Delsarte–Yudin bounds for 120 pure states on ℂP⁵ with the frame potential (1 − r²)⁶

N = 120 pure states of a system with 6 levels act as classical particles. Unit vectors x and y have the distance r = √(1 − |⟨x,y⟩|²). The energy E sums (1 − r²)⁶ over all 7140 pairs, and E₀ is its minimum.

Bounds are rounded outwards (lower ones down, upper ones up). Gaps come from the printed bounds.

With t = |⟨x,y⟩|², a pair has f(t) = t⁶. The zonal polynomials of ℂP⁵ are P₁ = (6t − 1)/5, P₂ = (28t² − 14t + 1)/15, P₃ = (120t³ − 108t² + 24t − 1)/35, P₄ = (495t⁴ − 660t³ + 270t² − 36t + 1)/70, … By the addition theorem, each structure factor S_k = 1 + (1/60) Σ_pairs P_k(t) is a sum of squares. For h = Σ c_k P_k,
E = 7200 c₀ − 60 h(1) + Σ_pairs (f − h) + 60 Σ_(k≥1) c_k S_k,
so E₀ ≥ 7200 c₀ − 60 h(1) if h ≤ f and c₁, c₂, … ≥ 0.

Where should h touch f? The uniform moments are ⟨t^j⟩ = 1/6, 1/21, 1/56, … If S₁ to S_m vanished, a particle's 119 partners would have Σ t^j = 120⟨t^j⟩ − 1 = 19, 33/7, 8/7, … up to j = m. Rule m, the Gauss or Radau quadrature for these sums, puts w partners at each root t of a polynomial. As f's derivatives are nonnegative, its Hermite interpolant there is an h ≤ f. Each has c_k ≥ 0, and proves E₀ ≥ 60 Σ w f. The last column is the rule's own 1 + Σ w P_(m+1)(t), which no real configuration can make negative. All entries are calculated from the unrounded t and w.
m | polynomial | t (w) | f(t) | lower bound | S_(m+1)
1 | 119t − 19 | 0.160 (119) | 1.657×10⁻⁵ | 0.118 | −3.1
2 | t(133t − 33) | 0 (42.42), 0.248 (76.58) | 0, 0.0002333 | 1.0720 | 0.092
At m = 3, 392t² − 91t − 1 has a root outside (0, 1). Rule 2 has S₄ = 2.1, S₅ = 0.35, S₆ = 1.2, S₇ = 0.97, S₈ = 1.0, and nothing negative up to k = 14, so by duality those degrees add nothing.

For an explicit h of degree 2, round the nodes to 0, 0.25, 0.25 (doubled where h is tangent). Calculated unrounded and shown to 8 decimals, f's divided differences are
order 0: 0, 0.00024414, 0.00024414
order 1: 0.00097656, 0.00585938
order 2: 0.01953125
h = 0.00097656t + 0.01953125t(t − 0.25)
= −0.00390625t + 0.01953125t²
= 0.00027902 + 0.00488281 P₁ + 0.01046317 P₂.
Here f − h = t(t − 0.25)² f⁽³⁾(ξ)/6 ≥ 0, h(1) = 0.015625 and E₀ ≥ 1.071.

The best of 659 numerical descents has, numerically, 16 kinds of site, with t from 0 to 0.271. Its verified energy gives 1.0720 ≤ E₀ ≤ 1.1088. Relative to the upper bound, the gap is 89% at degree 1 and 3.3% at 2.

Of the remaining gap of 0.0368, Σ (f − h) supplies 15.7% (all shares are uncertified, and from unrounded values). Here the trial's pairs are assigned to the relaxed optimum's nearest shell in t:
r | partners, relaxed | partners, trial | share of gap
0.867 | 76.6 | 76.25 | 13.0%
1.000 | 42.4 | 42.75 | 2.7%
The S_k supply 84.3%. Forbidding P_k at degree 2 adds the last column to the relative gap. A 0 means zero within the solvers' tolerance.
k | c_k | relaxed S_k | trial S_k | share of gap | loss
1 | 0.00476 | 0 | 0.029 | 22.9% | 97%
2 | 0.0102 | 0 | 0.037 | 61.4% | 86%

No slack term can exceed the gap, so a ground state has every r ≥ 0.64 (by interval bounds on the last f − h; the trial's least is 0.854) and S₁ ≤ 0.0368/(60c₁) ≤ 0.13.